An infinite checkered ladder of CaTe, with a cell of 11.2 bohr and model ions

The chain runs along x with period a = 11.2 bohr, and each cell holds Ca at (0, 2.8, 0), (1/2, −2.8, 0) and Te at (0, −2.8, 0), (1/2, 2.8, 0), given as (x/a, y, z) with y and z in bohr. The atoms are clamped model ions, with Z = 2, r_c = 1.75 for Ca, and Z = 6, r_c = 1 for Te. They repel as point charges, and attract an electron by −Z[erf(2r/r_c + 2) + erf(2r/r_c − 2)]/2r. Electrons, N = 16 per cell, move in all of three-dimensional space with kinetic energy p²/2 and repulsion 1/r (atomic units). Bound the ground-state energy per cell, e, in the limit of long periodic supercells. Then do the same for a second geometry (alternating linear chain), with N = 8. That chain runs along x with period a = 10.7 bohr, and each cell holds Ca at (0, 0, 0) and Te at (1/2, 0, 0), given as (x/a, y, z) with y and z in bohr.

Bounds are rounded outwards (lower ones down, upper ones up). Gaps, percentages and bounds on energy differences come from the printed numbers.

From below. Replace the repulsion by erf(r/s)/r with s = 1.8, which is smaller and has a positive Fourier transform. Its energy then lies above its tangent at any reference charge (Onsager). Neutralize each ion by Gaussian clouds ∝ exp(−r²/w²), with the charges Ca 2 (w = 3.5); Te 6 (w = 1.8). The electrons become independent, and a cloud of charge q adds q erf(r/√(w² + s²))/r to its ion's potential, which makes it short-ranged:

r | 0.5 | 1 | 2 | 3 | 5
Ca | 0.48 | 0.34 | −0.13 | −0.17 | −0.029
Te | 1.7 | −0.47 | −0.79 | −0.19 | −0.0066

The constants per cell are −N/(s√π) = −5.015 for the electrons' self-energy, −13.886 for the clouds', and 0.904 from the leftover repulsions Σqq′ erfc(d/√(w² + w′² + s²))/d between sites at distance d. They come from these pairs, at unrounded d:

pair | d | number per cell | energy
Ca–Te | 5.600 | 6 | 0.865
Ca–Ca | 7.920 | 2 | 0.034
Te–Te | 7.920 | 2 | 0.003
Ca–Ca | 11.20 | 2 | 0.002
others | – | – | 0.0002

Neumann walls can only lower the levels, so cut space at a centred tube of cross-section 17 × 11. Outside it the potential exceeds −0.040, so nothing there lies below the Fermi level, −0.134. Each screened ion's potential is negative from the walls on, so adding its mirror images lowers the potential inside and makes it periodic. Those bands are certified with 4209 cosine and plane waves, where a Schur complement for the others costs 0.0080, and on 15 k-points, where concavity in k costs 0.0028. With both allowances they sum to at least −3.848, and the occupied ones, with all but the farthest waves' part of that complement, are:

band | parity | near k = 0 | sampled range | electrons | energy
1 | even in z | −0.479 | −0.479 to −0.472 | 2 | −0.953
2 | even in z | −0.466 | −0.472 to −0.466 | 2 | −0.936
3 | even in z | −0.197 | −0.203 to −0.197 | 2 | −0.401
4 | even in z | −0.177 | −0.200 to −0.177 | 2 | −0.376
5 | even in z | −0.163 | −0.163 to −0.147 | 2 | −0.312
6 | odd in z | −0.154 | −0.154 to −0.142 | 2 | −0.299
7 | even in z | −0.150 | −0.150 to −0.145 | 2 | −0.294
8 | odd in z | −0.134 | −0.142 to −0.134 | 2 | −0.273
The energies total −3.844. Concavity, the farthest waves and rounding take off another 0.004.

From above. Take Bloch orbitals that vanish on the walls (3637 waves, periodic parts frozen around each of 5 k-points). Confining the electric field to the tube can only raise its energy (Thomson), which bounds the electrostatics by an Ewald sum over mirror images, whose cores only repel. The freezing damps exchange at separation r by no more than a factor 1 − (r/30)², and what lies beyond is negative and dropped.

trial state | kinetic | ions and Hartree ≤ | exchange ≤ | e ≤ | time
unpolarized | 5.696 | −19.496 | −4.089 | −17.88 | 7 s

The lower bound depends on the clouds as follows, each with its own s. The sums list the three constants in the order above, and gaps are relative to the trial state's exchange energy.

clouds | s | constants + bands | e ≥ | gap to −17.88, over 4.089 | time
points (w = 0) | 2.6 | −3.472 − 17.360 + 0.030 − 3.233 | −24.04 | 151% | 10 s
Ca 2 (w = 3.5); Te 6 (w = 1.8) | 1.8 | −5.015 − 13.886 + 0.904 − 3.848 | −21.85 | 97% | 11 s

At fixed clouds, s trades two losses, measured here in the best trial state: the dropped repulsion erfc(r/s)/r, mirror images included, and the energy of the density's fluctuations about its mean.

s | dropped repulsion | fluctuations | constants + bands | e ≥
0.81 | 0.356 | 7.37 | −11.144 − 16.106 + 0.654 − 0.821 | −27.42
1.3 | 0.913 | 3.53 | −6.944 − 15.094 + 0.752 − 1.602 | −22.89
1.8 | 1.72 | 1.98 | −5.015 − 13.886 + 0.904 − 3.848 | −21.85
2.2 | 2.48 | 1.34 | −4.103 − 12.907 + 1.066 − 6.264 | −22.21
2.7 | 3.53 | 0.884 | −3.343 − 11.747 + 1.323 − 9.469 | −23.24

The walls can also be moved in. The spreads are the electrons' uncertified rms y and z.

tube | potential outside ≥ | e ≥ (Neumann) | spread | e ≤ (Dirichlet) | spread
13 × 7 | −0.42 | −24.97 | some at the floor | −17.10 | 3.04, 1.30
15 × 9 | −0.13 | −21.95 | 3.15, 1.58 | −17.73 | 3.13, 1.46
17 × 11 | −0.040 | −21.85 | 3.11, 1.55 | −17.88 | 3.17, 1.55

So −21.85 ≤ e ≤ −17.88, a gap of 0.248 per electron. Per cell it is 97% of the trial exchange energy and 22% of the upper bound's size. Narrowing the tube to 13 × 7 costs 3.12 below and 0.78 above, and there the proved floor outside, which is not sharp, limits the Fermi level. At s = 1.8 the two losses make up 43.3% and 49.9% of the gap, and the band sum's allowances 0.3%, which leaves 6.5% for the rest.

The second chain. With s = 1.8 and the clouds Ca 2 (w = 3.8); Te 6 (w = 1.8), the pair terms include 0.440 from 2 Ca–Te at 5.350 and 0.003 from 1 Ca–Ca at 10.70. In a tube of 11 × 11, the floor outside is −0.026 and the bands fill to −0.143:

band | parity | near k = 0 | sampled range | electrons | energy
1 | even in y, even in z | −0.472 | about −0.472 | 2 | −0.944
2 | even in y, even in z | −0.190 | −0.204 to −0.190 | 2 | −0.394
3 | odd in y, even in z | −0.147 | −0.147 to −0.143 | 2 | −0.290
4 | even in y, odd in z | −0.147 | −0.147 to −0.143 | 2 | −0.290
The energies total −1.918. Concavity, the farthest waves and rounding take off another 0.003.

trial state | kinetic | ions and Hartree ≤ | exchange ≤ | e ≤ | time
unpolarized | 2.856 | −9.725 | −2.043 | −8.91 | 4 s

clouds | s | constants + bands | e ≥ | gap to −8.91, over 2.043 | time
points (w = 0) | 2.7 | −1.672 − 8.358 + 0.023 − 1.998 | −12.01 | 152% | 2 s
Ca 2 (w = 3.8); Te 6 (w = 1.8) | 1.8 | −2.508 − 6.913 + 0.443 − 1.921 | −10.90 | 97% | 2 s

s | dropped repulsion | fluctuations | constants + bands | e ≥
0.81 | 0.177 | 3.68 | −5.572 − 8.018 + 0.349 − 0.405 | −13.65
1.3 | 0.452 | 1.76 | −3.472 − 7.514 + 0.386 − 0.818 | −11.42
1.8 | 0.844 | 0.988 | −2.508 − 6.913 + 0.443 − 1.921 | −10.90
2.2 | 1.21 | 0.670 | −2.052 − 6.425 + 0.501 − 3.092 | −11.07
2.7 | 1.71 | 0.440 | −1.672 − 5.849 + 0.588 − 4.636 | −11.57

tube | potential outside ≥ | e ≥ (Neumann) | spread | e ≤ (Dirichlet) | spread
7 × 7 | −0.23 | −11.40 | some at the floor | −8.31 | 1.30, 1.30
9 × 9 | −0.075 | −10.99 | 1.61, 1.61 | −8.79 | 1.46, 1.46
11 × 11 | −0.026 | −10.90 | 1.57, 1.57 | −8.91 | 1.55, 1.55

So −10.90 ≤ e ≤ −8.91, a gap of 0.249 per electron. Per formula unit (2 in the first cell and 1 in the second), the second energy minus the first lies between −1.96 and 2.02, though the upper bounds alone differ by 0.03.